Relaxation rate of a facilitated spin chain with a softened constraint

In equilibrium the sites of an infinite chain independently hold 0 or 1, with probabilities 9/25 and 16/25. Site i is redrawn at rate 1 if all of {i − 1, i + 1} are 1, and at rate 1/10 otherwise. Bound the generator's gap Δ.

All bounds are rounded outwards (lower ones down, upper ones up). The percentage width comes from the printed bounds, as does the percentage after “at least”, which is rounded down.

Minus the generator is H = Σhᵢ, where hᵢ = g(1 − average over site i), and the rate g depends on the context, which is written with a dot for that site. Comparison with independent sites gives Δ ≥ 1/10.

On 2 free sites (in parentheses) between fixed ones, the nonzero blocks of H are
0(00,01,10,11)0: [[32,−16,−16,0], [−9,25,0,−16], [−9,0,25,−16], [0,−9,−9,18]]/250, eigenvalues 0, 1/10 (×2), 1/5
0(00,01,10,11)1 (and 1 more with this spectrum): [[32,−16,−16,0], [−9,25,0,−16], [−9,0,169,−160], [0,−9,−90,99]]/250, characteristic polynomial x(10x − 1)(2500x² − 3000x + 419), eigenvalues 0, 1/10, (30 − √481)/50, (30 + √481)/50
1(00,01,10,11)1: [[32,−16,−16,0], [−9,169,0,−160], [−9,0,169,−160], [0,−90,−90,180]]/250, characteristic polynomial x(250x − 169)(250x² − 381x + 50), eigenvalues 0, 0.145, 169/250, 1.38

On 3 free sites, the slowest blocks of H are
0(000,001,010,011,100,101,110,111)0: [[48,−16,−16,0,−16,0,0,0], [−9,41,0,−16,0,−16,0,0], [−9,0,41,−16,0,0,−16,0], [0,−9,−9,34,0,0,0,−16], [−9,0,0,0,41,−16,−16,0], [0,−9,0,0,−9,178,0,−160], [0,0,−9,0,−9,0,34,−16], [0,0,0,−9,0,−90,−9,108]]/250, eigenvalues 0, 1/10 (×2), 0.142, 1/5 (×2), 0.281, …
0(000,001,010,011,100,101,110,111)1 (and 1 more with this spectrum): [[48,−16,−16,0,−16,0,0,0], [−9,41,0,−16,0,−16,0,0], [−9,0,185,−160,0,0,−16,0], [0,−9,−90,115,0,0,0,−16], [−9,0,0,0,41,−16,−16,0], [0,−9,0,0,−9,178,0,−160], [0,0,−9,0,−9,0,178,−160], [0,0,0,−9,0,−90,−90,189]]/250, eigenvalues 0, 1/10, 0.137, 0.179, 0.251, …

A short certificate, checked exactly, is M = {h₁,h₂} + ΣᵢΣ_P aᵢ(P) g(P) Pᵢ ≥ 0, where h = Σg(P) P, with one projector P for each context:
context | g | a₁, a₂ | g − Σa
0·0 | 1/10 | −0.01, −0.01 | 0.12
0·1 | 1/10 | 0.01, −0.03 | 0.12
1·0 | 1/10 | −0.03, 0.01 | 0.12
1·1 | 1 | 0.4, 0.48 | 0.12
The anticommutators have total weight 1 at distance 1, as in H², and farther terms commute and have products ≥ 0. So the translates of M add up to at most H² − 0.12H, and Δ ≥ 0.12.

Upper bounds. A test function Σₓe^(ikx)uₓ gives Δ ≤ f/S, its Dirichlet form over its variance, per site. Below, [w] is 1 where the string w occurs and 0 elsewhere. For u = [00] at k = 0, f sums probability × rate × |change|² over one direction of each move that contributes: 0(1→0)0 1296/15625 × 9/250 × 4; 0(1→0)1 2304/15625 × 9/250 × 1; 1(1→0)0 2304/15625 × 9/250 × 1. S is the Fourier sum of the covariances at all distances, and both come from unrounded values. The best few distinct bounds from each length of string, with k the best multiple of π/2 or π/3 for each u:
u | mean | covariance at distance 0, 1, … | k | S | f | Δ ≤
[0] | 9/25 | 144/625 | 0 | 144/625 | 0.108 | 0.469
[00] | 81/625 | 0.113, 0.0299 | 0 | 67392/390625 | 44064/1953125 | 17/130
[11] | 256/625 | 0.242, 0.0944 | π | 20736/390625 | 20736/1953125 | 1/5
[000] | 729/15625 | 0.0445, 0.0146, 0.00387 | 0 | 0.08146 | 0.01403 | 0.173
[001] | 0.0829 | 0.0761, −0.00688, −0.00688 | π/3 | 0.0761 | 0.0124 | 0.163
[1001] | 0.0531 | 0.0503, −0.00282, −0.00282, 0.00159 | 2π/3 | 0.05907 | 0.01093 | 0.186
[00001] | 0.0107 | 0.0106, −0.000116, −0.000116, −0.000116, … | 0 | 0.009710 | 0.002378 | 0.245
[000001] | 0.00387 | 0.00385, −0.0000150, −0.0000150, −0.0000150, … | 0 | 0.003705 | 0.001101 | 0.298
Optimizing u on 2, 3, 7, 9 sites (2, 4, 64, 256 parameters, 0.3 s) gives Δ ≤ 0.12905, 0.128139, 0.128128, 0.128128 at k = 0.

Lower bounds. Let εₘ be the least nonzero level of m consecutive terms with the worst fixed boundary. Terms more than 1 apart commute, so their products are ≥ 0, and ‖h‖ ≤ 1. Squaring the block and adding its translates, as Knabe did, then gives Δ ≥ (mεₘ − 1)/(m − 1), which no length below makes positive. Gosset and Mozgunov's weights j(m + 1 − j) on the terms give (75/77)(ε₈ − 1/15) at m = 8. More flexibly, a semidefinite program makes Σᵢⱼhᵢhⱼ/(m − |i − j|) − γΣhᵢ/m + Y⊗1 − 1⊗Y ≥ 0 on the block, where Y acts on the excited states of m − 1 terms, within each class of strings that they connect. Over all translates Y cancels and only distant products are missing, so H² ≥ γH and Δ ≥ γ.
m | largest matrix | εₘ ≥ | that boundary | Gosset–Mozgunov | unknowns in Y | γ | seconds
2 | 4 | 1/10 | 0…0 | none | 4 | 0.1252 | 0.01
3 | 8 | 1/10 | 0…0 | none | 24 | 0.128057 | 0.02
4 | 16 | 1/10 | 0…0 | none | 112 | 0.128118 | 0.03
5 | 32 | 1/10 | 0…0 | none | – | not run | <0.01
6 | 64 | 1/10 | 0…0 | none | – | not run | <0.01
7 | 128 | 0.099999 | 0…0 | 0.0166 | – | not run | 0.02
8 | 256 | 0.099999 | 0…0 | 0.0324 | – | not run | 0.1

What mattered at m = 4. Each version of that inequality is limited by a worst block state (uncertified), whose products at distance 0, 1, … add up to about the best γ, in units of its energy. With Y = 0 it has 50, ≈0, ≈0, 50% of its energy on successive terms (averaged over degenerate states), whereas Y forces equal shares.
version | % of its energy in the leading contexts | products by distance | γ
Y = 0 | 0·0: 36, 0·1: 32, 1·0: 32 | 0.1000, ≈0, ≈0, ≈0 | 0.0999
no products beyond distance 1 | 0·0: 37, 0·1: 31, 1·0: 31, 1·1: 1 | 0.113, 0.013 | 0.1258
full | 0·0: 45, 0·1: 27, 1·0: 27, 1·1: 1 | 0.113, 0.015, 0.001, ≈0 | 0.128118

So 0.128118 ≤ Δ ≤ 0.128128, a width of 0.0078% of the upper bound. The level ε₈ ≤ 0.100001, with 50, ≈0, ≈0, ≈0, ≈0, ≈0, ≈0, 50% of its energy on successive terms (averaged over its degenerate states), lies at least 21% below Δ: the ends put it inside the bulk gap.